Density-matrix conditions for a 10-site piece of the triangular lattice in the Hubbard model

The sites, with one orbital each, lie on a triangular grid:

 1   2
   3   4   5
 6   7   8   9
      10

The 17 nearest-neighbour bonds are 1–2–3–4–5, 6–7–8–9, 1–3, 2–4, 3–6, 3–7, 4–7, 4–8, 5–8, 5–9, 7–10 and 8–10. The Hamiltonian is H = −t Σ hᵢⱼ + U Σ nᵢ↑nᵢ↓, where hᵢⱼ = Σσ (c†ᵢσ cⱼσ + h.c.) hops along a bond. Here t = 1 and U = 4, so energies are in units of t.

We bound E₀, the lowest energy of this finite lattice model with five electrons and any spin, by minimizing ⟨H⟩ under conditions that every two-electron density matrix obeys. The dual solutions are verified in interval arithmetic.

Bounds are rounded outwards (lower ones down, upper ones up). Gaps, gains and their percentages come from the printed numbers.

The one-electron levels are −3.870, −2.170, −1.261, −0.311, −0.044, 1, 1.181, 1.481, 1.820 and 2.174, so five free electrons leave an open shell, with one in the orbital at −1.261. The best determinant found gives E₀ ≤ −10.8989 and a Lanczos vector of spin 1/2 over 5400 determinants gives E₀ ≤ −11.5702, a correlation energy of 0.6713.

Averaged over spin rotations and the symmetry (1↔9, 2↔5, 3↔8, 6↔10), the one- and two-electron density matrices have 1358 distinct entries, which fix ⟨H⟩ and are tied by ⟨Σnᵢ⟩ = 5 and ⟨c†c(Σnᵢ − 5)⟩ = 0. Condition D asks for ⟨A†A⟩ ≥ 0 for every combination A of products cc, which gives blocks of 55 singlet and 45 triplet pairs. Alone, it lets all 10 electron pairs take the ground state of two electrons with the one-body terms divided by 4. That energy is at least −1.7446 for a singlet and −1.5100 for a triplet, so E₀ ≥ 10×(−1.7446) = −17.4460. This puts 4.63 electrons in one orbital.

Q does the same for c†c†, and G for c†c less a constant, with 100 charge and 100 spin operators. T1 and T2 ask for ⟨A†A + AA†⟩ ≥ 0 with A made of ccc or of c†cc, in which three-electron terms cancel. Here their terms lie on at most two sites or on one of the 34 connected triples. Symmetry splits the blocks further.

conditions | largest block | seconds | E₀ ≥ | gap/correlation energy
DQ | 31 | 1.7 | −12.400 | 124%
DG | 52 | 3.1 | −11.732 | 24%
DQG | 52 | 3.5 | −11.7108 | 21%
DQG + T1 | 80 | 6.2 | −11.7079 | 21%
DQG + T2 terms within a bond | 60 | 3.6 | −11.7108 | 21%
DQG + T2 terms on any two sites | 144 | 5.4 | −11.7044 | 20%
DQG + T1 + T2 | 246 | 22 | −11.6443 | 11%

The optima found violate the missing conditions by these lowest eigenvalues, for A with a unit vector of coefficients over distinct products of spin orbitals.

optimum | Q (singlet, triplet) | G (charge, spin) | T1 (spin ½, 3/2) | T2 (spin ½, 3/2)
D | −1.4, −1.4 | −0.91, −7.0 | −1.4, −1.3 | −5.6, −5.6
DQ | imposed | −0.051, −0.15 | −0.037, −0.010 | −0.12, −0.12
DG | −0.062, ≥ 0 | imposed | −0.023, ≥ 0 | −0.028, −0.0042
DQG | imposed | imposed | −0.0018, ≥ 0 | −0.010, −0.0041
DQG + T1 | imposed | imposed | imposed | −0.0096, −0.0042

A most violated T2 operator at the DQG optimum has 2%, 60% and 38% of its weight on one, two and three sites. Of the 0.0665 that T1 and T2 gain together, T1 alone brings 4% and T2 within bonds 0%. Taking one block out of DQG lowers its unrounded bound by 0.787 for D's singlets, 0.315 for G's spin block, 0.028 for G's charge block, 0.020 for Q's singlets and 0.014 for D's triplets, and by under 0.001 for Q's triplets. Some of the uncertified optimal moments compare with the symmetry-averaged trial state's as follows.

moment | DQ | DQG | all five | trial state
⟨n₁⟩ | 0.463 | 0.451 | 0.454 | 0.455
⟨n₂⟩ | 0.539 | 0.534 | 0.537 | 0.541
⟨n₃⟩ | 0.619 | 0.617 | 0.617 | 0.621
⟨n₄⟩ | 0.478 | 0.479 | 0.469 | 0.463
⟨n₆⟩ | 0.358 | 0.378 | 0.379 | 0.373
⟨n₁↑n₁↓⟩ | 0.004 | 0.014 | 0.016 | 0.018
⟨n₂↑n₂↓⟩ | 0.009 | 0.026 | 0.028 | 0.031
⟨n₃↑n₃↓⟩ | 0.024 | 0.051 | 0.053 | 0.056
⟨n₄↑n₄↓⟩ | 0.006 | 0.022 | 0.026 | 0.029
⟨n₆↑n₆↓⟩ | 0.001 | 0.006 | 0.007 | 0.009
⟨h₁₂⟩ | 0.928 | 0.910 | 0.915 | 0.925
⟨h₁₃⟩ | 0.871 | 0.855 | 0.857 | 0.867
⟨h₂₃⟩ | 0.957 | 0.937 | 0.942 | 0.955
⟨h₂₄⟩ | 0.607 | 0.619 | 0.619 | 0.617
⟨h₃₄⟩ | 0.680 | 0.684 | 0.686 | 0.687
⟨S₁·S₂⟩ | −0.137 | −0.092 | −0.097 | −0.101
⟨S₁·S₃⟩ | −0.137 | −0.095 | −0.095 | −0.096
⟨S₂·S₃⟩ | −0.174 | −0.125 | −0.125 | −0.127
⟨S₂·S₄⟩ | −0.053 | −0.043 | −0.041 | −0.040
natural occupation 2 | 1.966 | 1.913 | 1.903 | 1.916
natural occupation 3 | 0.883 | 0.950 | 0.967 | 0.980
natural occupation 4 | 0.032 | 0.040 | 0.038 | 0.034

As U varies, the first three rungs give these lower bounds.

U | best determinant | trial spin | E₀ ≤ | DQ | DG | DQG | last gap/correlation energy
−4 | −16.010 | 1/2 | −16.926 | −42.526 | −17.642 | −17.624 | 76%
1 | −12.715 | 1/2 | −12.765 | −12.902 | −12.783 | −12.780 | 30%
2 | −12.100 | 1/2 | −12.290 | −12.661 | −12.346 | −12.338 | 25%
4 | −10.8989 | 1/2 | −11.5702 | −12.400 | −11.732 | −11.7108 | 21%
8 | −8.959 | 1/2 | −10.707 | −12.178 | −11.075 | −11.034 | 19%
16 | −7.786 | 1/2 | −9.945 | −12.024 | −10.565 | −10.502 | 26%